Six quantum particles joined as a network of 7 bonds: bounds from springs

Six distinguishable particles of mass 1, except that numbers 4 and 5 have mass 10, move in the two-dimensional continuum at zero total momentum. They are bonded along 13, 23, 24, 25, 36, 46, 56, and H = Σpᵢ²/2mᵢ + Σ_bonds v(r), with ħ = 1. Bound the ground-state energy E for v = ln r and v = r^(3/2).

Bounds are rounded outwards (lower ones down, upper ones up), and the constants in their formulas in the safe direction. Percentages come from the printed numbers.

If the kinetic energy is at least Σap², with each p conjugate to its bond, then E is at least the sum of the lowest levels e(a) of ap² + v. The naive split divides each particle's 1/2m equally among its bonds. Any springs kr²/2 on the bonds give a split that wastes nothing: if their ground state has ⟨r²⟩ = D on a bond, then a = kD²/2 and p = Σₗ⟨rₗ·r⟩pₗ/⟨r²⟩ (optimized Hall–Post). In the tables D, a and e are rounded down in turn, and sums count each bond of a row. For k = 1 the normal modes' z = ω² solve (5z − 1)(z − 3)(5z³ − 36z² + 65z − 24) = 0, and are 0.200, 0.496, 2.10, 3, 4.60, so Σω = ΣD ≈ 6.48.
bonds | naive a | D | a
13 | 1/2 + 1/6 = 2/3 | 1.318795 | 0.869610
23, 36 | 1/6 + 1/6 = 1/3 | 1.080442 | 0.583677
24, 25, 46, 56 | 1/6 + 1/40 = 23/120 | 0.749757 | 0.281067

For v = ln r, scaling gives e(a) ≥ 0.526508 + (ln a)/2. The best springs obey k ∝ 1/D, solved by iteration (0.04 s) and rounded.
bond | naive e | e at k = 1 | tuned k | D | a | e
13 | 0.3237 | 0.4566 | 0.36 | 2.15149 | 0.83320 | 0.4352
23 (×2) | −0.0228 | 0.2573 | 0.58 | 1.34893 | 0.52768 | 0.2068
24 (×4) | −0.2995 | −0.1081 | 1 | 0.77844 | 0.30298 | −0.0706
Summing over bonds gives E ≥ −0.9199 (naive), 0.5388 (k = 1) and 0.5664 (tuned k). Parabolas α + 1.65 kr²/2 that touch v lie above it, so envelope theory gives Σα + Σω ≤ −4.1971 + 5.4531 × √1.65, and E ≤ 2.8076. A Gaussian with variances sD has ⟨H⟩ ≤ 1.3633/s + 3.5 ln s + 0.58725, so E ≤ 0.7873 at s = 0.39. Write it as exp(−ρ²/4s). Any function of this hyperradius ρ sees at most −0.54532∇² + 7 ln ρ − 7.1101 in 10 dimensions, the operator that reproduces those terms, so E ≤ 0.7309. A sum of 50 Gaussians reaches 0.6439 (12 s).
Thus 0.5664 ≤ E ≤ 0.6439. Relative to ⟨T⟩ = 3.5, the three splits fall short by 45%, 3.0% and 2.2%, and the envelope misses by 62%. Tuning the springs closes 26% of the gap left at k = 1.

For v = r^(3/2), scaling gives e(a) ≥ 1.88446 a^(3/7). The best springs obey k ∝ 1/D^(1/4), solved by iteration (0.04 s) and rounded.
bond | naive e | e at k = 1 | tuned k | D | a | e
13 | 1.5838 | 1.774937 | 0.85 | 1.426271 | 0.864555 | 1.770508
23 (×2) | 1.1768 | 1.496150 | 0.91 | 1.122632 | 0.573437 | 1.484843
24 (×4) | 0.9283 | 1.093862 | 1 | 0.755328 | 0.285260 | 1.100826
Summing over bonds gives E ≥ 7.6506 (naive), 9.142685 (k = 1) and 9.143498 (tuned k). Parabolas α + 1.72 kr²/2 that touch v lie above it, so envelope theory gives Σα + Σω ≤ 1.3734 + 6.2769 × √1.72, and E ≤ 9.6055. A Gaussian with variances sD has ⟨H⟩ ≤ 1.56921/s + 10.3982 s^(3/4), so E ≤ 9.1531 at s = 0.4. Functions of its hyperradius see at most −0.627684∇² + 1.88346 ρ^(3/2) in 10 dimensions, so E ≤ 9.1502. A sum of 50 Gaussians reaches 9.1464 (16 s).
Thus 9.143498 ≤ E ≤ 9.1464. Relative to the best upper bound, the three splits fall short by 16%, 0.041% and 0.032%, and the envelope misses by 5.0%. Tuning the springs closes 22% of the gap left at k = 1.